Solvable potentials from below for a Coulomb-plus-quartic potential in three dimensions

(a) A particle in three dimensions has H = −∇² + V with V = 9r⁴ − 2/r (ħ²/2m = 1). E₀ < E₁ < … are its levels among radial states. Bound the first levels from below, each by its own solvable potential, and enclose the spacing E₁ − E₀.
(b) As in (a), with V = 9r⁴ − 16/r.

Bounds are rounded outwards (lower ones down, upper ones up). Percentages and bounds on E₁ − E₀ come from the rounded numbers as printed.

(a) Here ∇²ψ = ψ″ + 2ψ′/r, with weight r².

By the min–max principle, V ≥ V₀ + C everywhere puts each level at least C above the matching level of V₀. The best V₀ can differ for each n.

Level n = 0. The isotonic potential V₀ = 324r²/25 − 4/(25r²) has levels eₙ = (18/5)(4n + 13/5). Since
  r²(V − V₀ + 83/12) = 9r⁶ − 324r⁴/25 + 83r²/12 − 2r + 4/25 = (r − 4/5)²[(r − 1/6)²(9r² + 1663r/96 + 9) + 199r²/288 + 65r/3456] + 37r⁵/480 + 3r⁴/100 ≥ 0
min–max gives E₀ ≥ 234/25 − 83/12 = 733/300.

Level n = 1. The isotonic potential V₀ = 625r²/36 − 7/(64r²) has levels eₙ = (25/6)(4n + 11/4). Since
  r²(V − V₀ + 83/8) = 9r⁶ − 625r⁴/36 + 83r²/8 − 2r + 7/64 = (r − 1/10)²[9(r² + r/10 − 1)² + (737/900)(r − 1)² + 7r/4500 + 179/4500] + 2743r/450000 + 6473/600000 ≥ 0
min–max gives E₁ ≥ 225/8 − 83/8 = 71/4.

Level n = 2. The isotonic potential V₀ = 25r² − 14/(225r²) has levels eₙ = 5(4n + 43/15). Since
  r²(V − V₀ + 115/6) = 9r⁶ − 25r⁴ + 115r²/6 − 2r + 14/225 = (r − 7/6)²[(90738/8575)(r − 14/213)² + 9r⁴ + 21r³ + 9276r²/8575] + 2969r⁴/34300 + 47r³/2100 ≥ 0
min–max gives E₂ ≥ 163/3 − 115/6 = 211/6.

Upper bounds. The eigenvalues of H on any two-dimensional subspace, its Ritz values, lie above E₀ and E₁ in turn. Take φ = r² e^(−6r) and the orthogonal χ = (r − 7/12)φ. Matrix elements are taken as (g, Hh) = ∫(g′h′ + Vgh). Averaging over the normalized φ², ⟨rⁿ⁺¹⟩/⟨rⁿ⟩ = (n + 7)/12, so ⟨1/r²⟩ = 24/5, ⟨1/r⟩ = 2, ⟨r⟩ = 7/12, ⟨r²⟩ = 7/18, ⟨r⁴⟩ = 35/144, ⟨r⁵⟩ = 385/1728 and ⟨r⁶⟩ = 385/1728. Then
  (φ, Hφ) = ⟨9r⁴ + 36 − 26/r + 4/r²⟩ = 35/16 + 36 − 52 + 96/5 = 431/80
  (φ, Hχ) = ⟨9r⁵ − 21r⁴/4 + 36r − 53 + 127/(6r) − 7/(3r²)⟩ = 385/192 − 245/192 + 21 − 53 + 127/3 − 56/5 = −11/80
  (χ, Hχ) = ⟨9r⁶ − 21r⁵/2 + 49r⁴/16 + 36r² − 80r + 703/12 − 1141/(72r) + 49/(36r²)⟩ = 385/192 − 2695/1152 + 1715/2304 + 14 − 140/3 + 703/12 − 1141/36 + 98/15 = 13429/11520
  ‖χ‖² = ⟨r² − 7r/6 + 49/144⟩ = 7/18 − 49/72 + 49/144 = 7/144
The Ritz values solve (E − 431/80)(E − 13429/560) = 1089/2800, so E₀ ≤ 8223/560 − √((2603/280)² + 1089/2800) < 5.4 and E₁ ≤ 8223/560 + √((2603/280)² + 1089/2800) < 24.1.

So 2.4 ≤ E₀ ≤ 5.4 and 17.7 ≤ E₁ ≤ 24.1, which gives 12.3 ≤ E₁ − E₀ ≤ 21.7. Numerically (not certified) the levels are 3.53, 19.99 and 40.11, so the lower bounds 2.4, 17.7 and 35.1 miss by 6.9%, 14% and 30% of the first spacing.

(b) Level n = 0. The Coulomb potential V₀ = −16/r has levels eₙ = −64/(n + 1)². Since
  V − V₀ = 9r⁴ ≥ 0
min–max gives E₀ ≥ −64.

Level n = 1. The Coulomb potential V₀ = −18/r has levels eₙ = −81/(n + 1)². Since
  r(V − V₀ − 30/7) = 9r⁵ − 30r/7 + 2 = r(r − 1/2)²(9r² + 9r + 27/4) + (9/2)(r − 2/3)² + 3r/112 ≥ 0
min–max gives E₁ ≥ −81/4 + 30/7 = −447/28.

Level n = 2. The Coulomb potential V₀ = −24/r has levels eₙ = −144/(n + 1)². Since
  r(V − V₀ − 13) = 9r⁵ − 13r + 8 = r(r − 2/3)²(9r² + 12r + 12) + (32/3)(r − 55/64)² + 47/384 ≥ 0
min–max gives E₂ ≥ −16 + 13 = −3.

Upper bounds. Take φ = e^(−5r) and the orthogonal χ = (r − 3/10)φ. Averaging over the normalized φ², ⟨rⁿ⁺¹⟩/⟨rⁿ⟩ = (n + 3)/10, so ⟨1/r⟩ = 5, ⟨r⟩ = 3/10, ⟨r²⟩ = 3/25, ⟨r⁴⟩ = 9/250, ⟨r⁵⟩ = 63/2500 and ⟨r⁶⟩ = 63/3125. Then
  (φ, Hφ) = ⟨9r⁴ + 25 − 16/r⟩ = 81/250 + 25 − 80 = −13669/250
  (φ, Hχ) = ⟨9r⁵ − 27r⁴/10 + 25r − 57/2 + 24/(5r)⟩ = 567/2500 − 243/2500 + 15/2 − 57/2 + 24 = 1956/625
  (χ, Hχ) = ⟨9r⁶ − 27r⁵/5 + 81r⁴/100 + 25r² − 41r + 317/20 − 36/(25r)⟩ = 567/3125 − 1701/12500 + 729/25000 + 3 − 123/10 + 317/20 − 36/5 = −14387/25000
  ‖χ‖² = ⟨r² − 3r/5 + 9/100⟩ = 3/25 − 9/50 + 9/100 = 3/100
The Ritz values solve (E + 13669/250)(E + 14387/750) = 5101248/15625, so E₀ ≤ −27697/750 − √((1331/75)² + 5101248/15625) < −62.2 and E₁ ≤ −27697/750 + √((1331/75)² + 5101248/15625) < −11.6.

So −64.0 ≤ E₀ ≤ −62.2 and −16.0 ≤ E₁ ≤ −11.6, which gives 46.2 ≤ E₁ − E₀ ≤ 52.4. Numerically (not certified) the levels are −63.95, −12.62 and 10.46, so the lower bounds −64.0, −16.0 and −3.0 miss by 0.097%, 6.6% and 26% of the first spacing.